Exact dimer ground states of a spin-(½, ½, 3/2, 3/2) chain with two dimers per cell

Each cell n ∈ ℤ has spins aₙ, bₙ, cₙ and dₙ of lengths ½, ½, 3/2 and 3/2 (ħ = 1), in that order. With Tₙ = aₙ + bₙ and Uₙ = cₙ + dₙ,

H = D + λV, D = Σₙ [0.5 Tₙ² + 0.5 Uₙ²], V = Σₙ [bₙ·Tₙ₊₁ + cₙ·Tₙ₊₁ + bₙ₊₁·Uₙ].

Singlets on these dimers have energy 0. Bracket the range −λ₋ ≤ λ ≤ λ₊ in which no state is lower.

Bounds are rounded outwards (lower ones down, upper ones up), but values after ≈ are rounded to the nearest. Percentages come from the printed bounds.

If C is a spin, or a sum of spins, outside a dimer of total spin T, and has length at most ℓ, then −r T²/2 ≤ C·T ≤ ℓ T²/2, with r = 1 for ℓ = ½ and ℓ + 1 otherwise, the triplet being the worst case. H ≥ 0 as long as each dimer's term in D pays for its terms in λV.

For λ > 0, the terms of V, grouped by dimer, obey (bₙ₋₁ + cₙ₋₁)·Tₙ ≥ −3 Tₙ²/2 and bₙ₊₁·Uₙ ≥ −Uₙ²/2, so λ₊ ≥ 1/3. H is also the sum of the translates of

0.5 T₂² + 0.5 U₁² + λ[b₁·T₂ + c₁·T₂ + b₂·U₁],

which on b₁…b₂ first turns negative at |λ| = 0.4657 for total spin ½, 0.6831 for 3/2, 1.3073 for 5/2 and 2.7210 for 7/2 (and no sooner for any other), so λ₊ ≥ 0.465.

Any state with ⟨λV⟩ < 0 wins once |λ| > ⟨D⟩/|⟨V⟩|. Trial states that gained little or nothing are left out. As a product state that repeats every two cells, couple d₁ + b₂ (spin 2) with c₁ to total spin ½, pointing down, so that ⟨c₁·d₁⟩ = −27/8, ⟨c₁·b₂⟩ = −9/8, ⟨dᶻ₁⟩ = −3/4, ⟨bᶻ₂⟩ = −1/4 and ⟨cᶻ₁⟩ = 1/2; likewise d₂ + b₃ with c₂, pointing up; point a₁ up and a₂ down. Per cell this has ⟨D⟩ = 5/4 and ⟨V⟩ = −31/16, so λ₊ ≤ 20/31 ≈ 0.6452. The best state of a finite run, with singlets elsewhere, gives λ₊ ≤ 0.6285 on c₁…b₂ (total spin 1), 0.5769 on a₁…b₂ (1) and 0.5419 on c₁…b₃ (1). Matrix-product states of bond dimension χ give λ₊ ≤ 1.0637/2.0808 ≤ 0.5112 (χ = 8), 0.9401/1.8655 ≤ 0.504 (χ = 16) and 0.9438/1.8755 ≤ 0.5033 (χ = 32). Sharing each term among its copies in a cluster, equally or optimally, gives these lower bounds on λ₊:

best cluster tried of each length | equal shares | optimized | short of 0.5033 by | time
b₁…b₂ | 0.465 | 0.465 | 7.6% | 0.03 s
b₁…c₂ | 0.465 | 0.465 | 7.6% | 0.04 s
b₁…d₂ | 0.381 | 0.465 | 7.6% | 0.2 s
c₁…b₃ | 0.447 | 0.484 | 3.8% | 1 s
b₁…b₃ | 0.465 | 0.488 | 3.0% | 5 s

So 0.488 ≤ λ₊ ≤ 0.5033. The lower bound comes from the row b₁…b₃, and the upper from the state with χ = 32, by separate certificates that are not printed.

For λ < 0, the terms of −V, grouped by dimer, obey −(bₙ₋₁ + cₙ₋₁)·Tₙ ≥ −2 Tₙ²/2 and −bₙ₊₁·Uₙ ≥ −(1/2) Uₙ²/2, so λ₋ ≥ 1/2. H is also the sum of the translates of

0.5 T₂² + 0.5 U₁² + λ[b₁·T₂ + c₁·T₂ + b₂·U₁],

which on b₁…b₂ first turns negative at |λ| = 1.6334 for total spin ½, 0.7285 for 3/2, 1.0253 for 5/2 and 1.4747 for 7/2 (and no sooner for any other), so λ₋ ≥ 0.728.

As a product state that repeats every cell, couple c₁ + a₂ (spin 2) with d₁ to total spin ½, pointing up, so that ⟨c₁·d₁⟩ = −27/8, ⟨d₁·a₂⟩ = −9/8, ⟨cᶻ₁⟩ = 3/4, ⟨aᶻ₂⟩ = 1/4 and ⟨dᶻ₁⟩ = −1/2; point b₁ up. Per cell this has ⟨D⟩ = 5/4 and ⟨V⟩ = 13/8, so λ₋ ≤ 10/13 ≈ 0.7692. Matrix-product states give λ₋ ≤ 1.2703/1.7282 ≤ 0.7351 (χ = 4) and 1.2355/1.6908 ≤ 0.7308 (χ = 8). Clusters give these lower bounds on λ₋:

best cluster tried of each length | equal shares | optimized | short of 0.7308 by | time
b₁…b₂ | 0.7284 | 0.7284 | 0.33% | 0.03 s
b₁…c₂ | 0.7284 | 0.7284 | 0.33% | 0.05 s
b₁…d₂ | 0.6169 | 0.7284 | 0.33% | 0.2 s
c₁…b₃ | 0.650 | 0.7285 | 0.31% | 1 s
b₁…b₃ | 0.7284 | 0.7295 | 0.18% | 4 s

So 0.7295 ≤ λ₋ ≤ 0.7308. The lower bound comes from the row b₁…b₃, and the upper from the state with χ = 8, by separate certificates that are not printed.